Testing 16 moments of four fermion modes

The c are fermion operators, and n = c†c. Does any state have these means?
  (a) ⟨n₂⟩ = 0.75, ⟨n₃⟩ = 0.5, ⟨n₄⟩ = 0.15, ⟨n₁n₂⟩ = 0.7, ⟨n₁n₃⟩ = 0.05, ⟨n₁n₄⟩ = 0.15, ⟨n₂n₃⟩ = 0.4, ⟨n₂n₄⟩ = 0.15, ⟨n₃n₄⟩ = 0.15, ⟨c†₃c₄⟩ = −0.25, ⟨n₁c†₂c₄⟩ = 0.3, ⟨n₁c†₃c₄⟩ = 0.35, ⟨n₂c†₁c₃⟩ = −0.1, ⟨n₂c†₃c₄⟩ = 0, ⟨n₃c†₂c₄⟩ = 0, ⟨c†₁c†₂c₄c₃⟩ = 0.3
  (b) ⟨n₂⟩ = 0.44, ⟨n₃⟩ = 0.56, ⟨n₄⟩ = 0.64, ⟨n₁n₂⟩ = 0.36, ⟨n₁n₃⟩ = 0.16, ⟨n₁n₄⟩ = 0.04, ⟨n₂n₃⟩ = 0.04, ⟨n₂n₄⟩ = 0.04, ⟨n₃n₄⟩ = 0.36, ⟨c†₃c₄⟩ = 0.18, ⟨n₁c†₂c₄⟩ = −0.32, ⟨n₁c†₃c₄⟩ = −0.08, ⟨n₂c†₁c₃⟩ = −0.08, ⟨n₂c†₃c₄⟩ = 0.16, ⟨n₃c†₂c₄⟩ = −0.08, ⟨c†₁c†₂c₄c₃⟩ = 0.16
  (c) ⟨n₂⟩ = 0.22, ⟨n₃⟩ = 0.2, ⟨n₄⟩ = 0.68, ⟨n₁n₂⟩ = 0.16, ⟨n₁n₃⟩ = 0, ⟨n₁n₄⟩ = 0.44, ⟨n₂n₃⟩ = 0.16, ⟨n₂n₄⟩ = 0, ⟨n₃n₄⟩ = 0.04, ⟨c†₃c₄⟩ = 0, ⟨n₁c†₂c₄⟩ = 0.22, ⟨n₁c†₃c₄⟩ = 0, ⟨n₂c†₁c₃⟩ = −0.16, ⟨n₂c†₃c₄⟩ = −0.2, ⟨n₃c†₂c₄⟩ = −0.08, ⟨c†₁c†₂c₄c₃⟩ = 0.08
  (d) ⟨n₂⟩ = 0.68, ⟨n₃⟩ = 0.2, ⟨n₄⟩ = 0.76, ⟨n₁n₂⟩ = 0.2, ⟨n₁n₃⟩ = 0, ⟨n₁n₄⟩ = 0.16, ⟨n₂n₃⟩ = 0.14, ⟨n₂n₄⟩ = 0.64, ⟨n₃n₄⟩ = 0.16, ⟨c†₃c₄⟩ = −0.16, ⟨n₁c†₂c₄⟩ = 0.2, ⟨n₁c†₃c₄⟩ = −0.3, ⟨n₂c†₁c₃⟩ = 0.3, ⟨n₂c†₃c₄⟩ = −0.06, ⟨n₃c†₂c₄⟩ = 0.08, ⟨c†₁c†₂c₄c₃⟩ = −0.2

(a) For A = x₁·n₂c₄ + x₂·c†₃c₂c₁ + x₃·c†₃c₄c₁ + x₄·c†₄c₂c₁ with real x, every state has ⟨A†A + AA†⟩ = xᵀMx ≥ 0 (the T2 condition). Here Mᵢⱼ is the real part of ⟨Oᵢ†Oⱼ + OⱼOᵢ†⟩, for the operators O in A. The given means are real, so the adjoint of each operator has the same mean:
  M₁₁ = ⟨n₂⟩; M₁₂ = ⟨c†₁c†₂c₄c₃⟩; M₁₃ = −⟨n₂c†₁c₃⟩; M₁₄ = 0
  M₂₂ = ⟨n₃⟩ + ⟨n₁n₂⟩ − ⟨n₁n₃⟩ − ⟨n₂n₃⟩; M₂₃ = ⟨n₁c†₂c₄⟩ − ⟨n₃c†₂c₄⟩; M₂₄ = ⟨c†₃c₄⟩ − ⟨n₁c†₃c₄⟩ − ⟨n₂c†₃c₄⟩
  M₃₃ = ⟨n₃⟩ − ⟨n₁n₃⟩ + ⟨n₁n₄⟩ − ⟨n₃n₄⟩; M₃₄ = 0
  M₄₄ = ⟨n₄⟩ + ⟨n₁n₂⟩ − ⟨n₁n₄⟩ − ⟨n₂n₄⟩
With the given numbers, M = [[0.75, 0.3, 0.1, 0], [0.3, 0.75, 0.3, −0.6], [0.1, 0.3, 0.45, 0], [0, −0.6, 0, 0.55]]. No principal 2 × 2 minor is negative. Completing squares,
  20xᵀMx = (1/11)(−12x₂ + 11x₄)² + (3/77)(22x₁ + 7x₂ + 22x₃)² − (1/189)(27x₁ + 118x₃)² + (1723/27)x₃².

The squared forms are independent, so a negative coefficient makes xᵀMx negative for some x, and no state has these means. For example, A = c†₃c₂c₁ − c†₃c₄c₁ + c†₄c₂c₁ demands 2⟨n₃⟩ + ⟨n₄⟩ + 2⟨c†₃c₄⟩ + 2⟨n₁n₂⟩ − 2⟨n₁n₃⟩ − ⟨n₂n₃⟩ − ⟨n₂n₄⟩ − ⟨n₃n₄⟩ − 2⟨n₁c†₂c₄⟩ − 2⟨n₁c†₃c₄⟩ − 2⟨n₂c†₃c₄⟩ + 2⟨n₃c†₂c₄⟩ ≥ 0, but 2·0.5 + 0.15 + 2·(−0.25) + 2·0.7 − 2·0.05 − 0.4 − 0.15 − 0.15 − 2·0.3 − 2·0.35 = −0.05.

(b) With the given numbers, M = [[0.44, 0.16, 0.08, 0], [0.16, 0.72, −0.24, 0.1], [0.08, −0.24, 0.08, 0], [0, 0.1, 0, 0.92]]. Completing squares,
  50xᵀMx = (1/46)(5x₂ + 46x₄)² + 4(x₁ − 3x₂ + x₃)² + (2/9)(9x₁ + 10x₂)² − (9425/414)x₂².

No state has these means: A = n₂c₄ − c†₃c₂c₁ − 2c†₃c₄c₁ demands ⟨n₂⟩ + 5⟨n₃⟩ + ⟨n₁n₂⟩ − 5⟨n₁n₃⟩ + 4⟨n₁n₄⟩ − ⟨n₂n₃⟩ − 4⟨n₃n₄⟩ + 4⟨n₁c†₂c₄⟩ + 4⟨n₂c†₁c₃⟩ − 4⟨n₃c†₂c₄⟩ − 2⟨c†₁c†₂c₄c₃⟩ ≥ 0, but 0.44 + 5·0.56 + 0.36 − 5·0.16 + 4·0.04 − 0.04 − 4·0.36 + 4·(−0.32) + 4·(−0.08) − 4·(−0.08) − 2·0.16 = −0.12.

(c) With the given numbers, M = [[0.22, 0.08, 0.16, 0], [0.08, 0.2, 0.3, 0.2], [0.16, 0.3, 0.6, 0], [0, 0.2, 0, 0.4]]. Completing squares,
  50xᵀMx = 5(x₂ + 2x₄)² + (1/5)(4x₁ + 5x₂ + 15x₃)² + (1/195)(39x₁ − 20x₃)² − (665/39)x₃².

No state has these means: A = 2c†₃c₂c₁ − c†₃c₄c₁ − c†₄c₂c₁ demands 5⟨n₃⟩ + ⟨n₄⟩ − 4⟨c†₃c₄⟩ + 5⟨n₁n₂⟩ − 5⟨n₁n₃⟩ − 4⟨n₂n₃⟩ − ⟨n₂n₄⟩ − ⟨n₃n₄⟩ − 4⟨n₁c†₂c₄⟩ + 4⟨n₁c†₃c₄⟩ + 4⟨n₂c†₃c₄⟩ + 4⟨n₃c†₂c₄⟩ ≥ 0, but 5·0.2 + 0.68 + 5·0.16 − 4·0.16 − 0.04 − 4·0.22 + 4·(−0.2) + 4·(−0.08) = −0.2.

(d) With the given numbers, M = [[0.68, −0.2, −0.3, 0], [−0.2, 0.26, 0.12, 0.2], [−0.3, 0.12, 0.2, 0], [0, 0.2, 0, 0.16]]. Completing squares,
  50xᵀMx = (1/2)(5x₂ + 4x₄)² + (1/2)(−20x₁ + x₂ + 12x₃)² − (1/62)(−105x₁ + 62x₃)² + (733/62)x₁².

No state has these means: A = 2c†₃c₂c₁ − c†₃c₄c₁ − 2c†₄c₂c₁ demands 5⟨n₃⟩ + 4⟨n₄⟩ − 8⟨c†₃c₄⟩ + 8⟨n₁n₂⟩ − 5⟨n₁n₃⟩ − 3⟨n₁n₄⟩ − 4⟨n₂n₃⟩ − 4⟨n₂n₄⟩ − ⟨n₃n₄⟩ − 4⟨n₁c†₂c₄⟩ + 8⟨n₁c†₃c₄⟩ + 8⟨n₂c†₃c₄⟩ + 4⟨n₃c†₂c₄⟩ ≥ 0, but 5·0.2 + 4·0.76 − 8·(−0.16) + 8·0.2 − 3·0.16 − 4·0.14 − 4·0.64 − 0.16 − 4·0.2 + 8·(−0.3) + 8·(−0.06) + 4·0.08 = −0.2.